Free energy of a mixed-spin Heisenberg cluster of seven sites

Quantum spins a, b, d, f, g of size 1 and c, e of size 1/2 have H = ΣJ S·S′ = a·b + a·f + b·c + b·f + c·d + c·e + c·g + d·e + e·f + e·g. With ħ and Boltzmann's constant 1, bound F = −T ln Z at T = 2.

Bounds are rounded outwards (lower ones down, upper ones up), and the gaps between them come from the printed numbers.

There are 3⁵ × 2² = 972 states. With X = S(S + 1) = 2 and 3/4, the means mₙ of Hⁿ over them are m₁ = 0, m₂ = ΣJ²XX′/3 = (3×2² + 6×(3/4)×2 + (3/4)²)/3 = 115/16 and, with three triangles, abf, cde and ceg, m₃ = (2/3)ΣΠ(JX) − ΣJ³XX′/6 = (2/3)(8 + 2×9/8) − (345/16)/6 = 311/96. Exact integer traces give the next ones as 98207/768, 344425/2304, 13012935/4096, 144970861/24576.

Adding angular momenta, (a·b + a·f + b·f) ≥ −3, c·(b + d + g) ≥ −2 and e·(c + d + f + g) ≥ −9/4, so H ≥ −29/4. Parallel spins give the ceiling 25/4.

Z/972 is the mean over the spectrum of φ(x) = exp(−(1/2)x), whose derivatives alternate in sign. A Gauss, Radau or Lobatto rule replaces the spectrum by a few weighted nodes with the same first K moments. It fixes none, one or both of those two ends as nodes, and the others are the roots of an orthogonal polynomial. By Hermite's remainder it overestimates Z if it has a node at −29/4, and otherwise underestimates it.
K = 2: Radau gives (115/956) φ(−29/4) + (841/956) φ(115/116) ≈ 4.514 + 0.536, so F ≥ −16.998.
   Radau gives (125/148) φ(−23/20) + (23/148) φ(25/4) ≈ 1.50095 + 0.00683, so F ≤ −14.579.
K = 3: Lobatto gives 0.05817 φ(−29/4) + 0.8377 φ(−0.2735) + 0.1041 φ(25/4) ≈ 2.183 + 0.960 + 0.005, so F ≥ −16.053.
   Gauss, from the roots of 5520x² − 2488x − 39675, gives 0.5419 φ(−2.465) + 0.4581 φ(2.916) ≈ 1.8586 + 0.1066, so F ≤ −15.109.
K = 4: Radau, from the roots of x² − 2.001x − 5.651, gives 0.02502 φ(−29/4) + 0.64142 φ(−1.5786) + 0.3336 φ(3.580) ≈ 0.939 + 1.412 + 0.056, so F ≥ −15.516.
   Radau, from the roots of 481200x² + 859560x − 2220709, gives 0.36644 φ(−3.2197) + 0.57716 φ(1.4334) + 0.056401 φ(25/4) ≈ 1.833 + 0.282 + 0.002, so F ≤ −15.258.
K = 5: Lobatto, from the roots of x² + 0.4035x − 4.993, gives 0.01257 φ(−29/4) + 0.4709 φ(−2.445) + 0.4719 φ(2.042) + 0.04463 φ(25/4) ≈ 0.472 + 1.599 + 0.170 + 0.002, so F ≥ −15.375.
   Gauss, from the roots of x³ − 0.91728x² − 17.378x + 3.3534, gives 0.23810 φ(−3.8381) + 0.5863 φ(0.1914) + 0.1756 φ(4.564) ≈ 1.623 + 0.533 + 0.018, so F ≤ −15.311.
K = 6: Radau, from the roots of x³ − 2.71478x² − 13.7811x + 13.5105, gives 0.0067317 φ(−29/4) + 0.33793 φ(−3.1110) + 0.52637 φ(0.87768) + 0.12897 φ(4.9481) ≈ 0.253 + 1.601 + 0.339 + 0.011, so F ≥ −15.340.
   Radau, from the roots of x³ + 2.2081512x² − 11.794777x − 11.070313, gives 0.1519 φ(−4.339) + 0.51546 φ(−0.85475) + 0.2999 φ(2.985) + 0.03274 φ(25/4) ≈ 1.3297 + 0.7903 + 0.0674 + 0.0014, so F ≤ −15.325.

Twenty traces took 0.3 s. Gaps are relative to −T ln 972 − F, which is 1.57 at the last row's midpoint.
K | F ≥ | F ≤ | gap
6 | −15.340 | −15.325 | 0.96%
7 | −15.3313 | −15.3287 | 0.17%
8 | −15.32984 | −15.32940 | 0.028%
9 | −15.329591 | −15.329522 | 0.0044%
10 | −15.3295518 | −15.3295420 | 0.00062%
11 | −15.3295455 | −15.3295443 | 7.6×10⁻⁵%
For the lower bound at K = 6, the bond-by-bond floor −51/4 gives −15.371, and the floor −6.12 from a certified diagonalization gives −15.335.

The susceptibility has χT = tr M²e^(−H/T)/Z, with M = ΣSᶻ. The same rules bound that trace, on the spectrum weighted by M², and it is divided by the opposite bound on Z. The mean of M² over all states is ΣX/3 = 23/6, that of M²H is (2/9)ΣJXX′ = 115/24, and higher powers of H give 3311/96, 14073/128, 10612799/13824, 557046065/165888. With K = 12:
T | F ≥ | F ≤ | χT ≥ | χT ≤
8 | −55.474 | −55.473 | 3.289 | 3.290
4 | −28.368 | −28.367 | 2.855 | 2.856
2 | −15.330 | −15.329 | 2.260 | 2.261
1 | −9.508 | −9.507 | 1.703 | 1.705
1/2 | −7.27 | −7.23 | 1.27 | 1.49